Cutting [4]radialene into fragments: lower bounds in the Hubbard model

The molecule is C₈H₈, with the SMILES C=C1C(=C)C(=C)C1=C. Its eight carbons, numbered in that order, have one π orbital each, and the eight bonds are 1–2–3–4, 5–6, 7–8, 2–7, 3–5 and 5–7. The Hamiltonian is H = −t Σ hᵢⱼ + U Σ nᵢ↑nᵢ↓, where hᵢⱼ = Σσ (c†ᵢσ cⱼσ + h.c.) hops along a bond. Here t = 1 and U = 6, so energies are in units of t.

We bound E₀, the lowest energy of this finite lattice model with eight π electrons, using interacting pieces of at most six atoms.

Bounds are rounded outwards (lower ones down, upper ones up). Gaps and percentages come from the printed numbers.

From above, the best determinant found, which breaks spin symmetry with |n↑ − n↓| up to 0.95, gives −2.527 and a Lanczos vector of spin 0 over 4900 determinants gives E₀ ≤ −3.277, with a hopping energy of −5.94. For a lower bound, put xᵢ = nᵢ − 1 and qᵢ = xᵢ²/2. Since Σxᵢ = 0, the on-site terms equal 6Σqᵢ. If H is cut into pieces, E₀ is at least the sum of their lowest eigenvalues, each taken over all electron numbers N and spins S (Anderson's bound).

Start with the stars (an atom and its neighbours). A piece that lies inside a larger one is dropped. Each term is shared equally among those of the four pieces that contain it. Like pieces share a row.

piece | how many | N, S | energy ≥
−h₁₂ − (1/2)(h₂₃ + h₂₇) + 6q₁ + 2(q₂ + q₃ + q₇) | 4 | 4, 1 | −1.1116

So E₀ ≥ −4×1.1116 = −4.4464. The pieces' ground states disagree: ⟨q₂⟩ is 0.034 in {2, 3, 4, 5} but 0.112 in {1, 2, 3, 7} (the symmetry-averaged trial state has 0.071). Moving a little of a term to the piece where it contributes the higher energy raises the sum.

The next table tunes the shares, then adds a free-electron piece that spans the whole graph (its minimum is −Σ|one-electron levels|), and then lets overlapping pieces trade terms Sᵢ·Sⱼ, xᵢxⱼ and longer hops that cancel in the sum. A linking piece is a bond that those rings miss, with its neighbours if that makes at most six.

pieces | how many | atoms in each | equal | tuned | free piece | trades | gap/hopping energy | seconds
bonds | 8 | 2 | −8.258 | −8.001 | −6.409 | −6.409 | 53% | 0.3
stars | 4 | 4 | −4.447 | −3.560 | −3.560 | −3.560 | 4.8% | 0.6
connected triples | 12 | 3 | −5.370 | −4.769 | −4.708 | −4.683 | 24% | 0.6
squares with linking pieces | 5 | 4 | −4.659 | −3.560 | −3.560 | −3.560 | 4.8% | 1.3
connected sets of four | 17 | 4 | −4.954 | −3.560 | −3.560 | −3.557 | 4.7% | 3.2
bonds with all their neighbours | 4 | 6 | −4.141 | −3.361 | −3.361 | −3.319 | 0.71% | 7.4

For the bonds with all their neighbours, the three steps remove 90%, 0% and 5% of the equal shares' gap.

Here is a whole certificate on the bonds with all their neighbours, with the shares from the column “trades” rounded. One piece is left with no terms. Copies are images under the symmetries of H. A piece's slack is its mean in the symmetry-averaged trial state less its bound.

piece | copies | N, S | energy ≥ | slack
−0.5(h₁₂ + h₃₄) − 0.39h₂₃ − 0.3(h₂₇ + h₃₅) − 0.01h₅₇ + 3(q₁ + q₄) + 2.98(q₂ + q₃) + 0.02(q₅ + q₇) + 0.41(x₁x₃ + x₂x₄) − 0.41(x₁x₇ + x₄x₅) + 0.65x₂x₃ − 0.32(x₂x₇ + x₃x₅) − 0.01x₅x₇ − 0.1(S₁·S₃ + S₂·S₄) + 0.1(S₁·S₇ + S₄·S₅) + 0.01(S₂·S₃ + S₂·S₇ + S₃·S₅) − 0.03S₅·S₇ | 4 | 4, 0 or 8, 0 | −0.836 | 0.017

So E₀ ≥ −4×0.836 = −3.344. The best entry in the table of all the cuts gives −3.319 ≤ E₀ ≤ −3.277.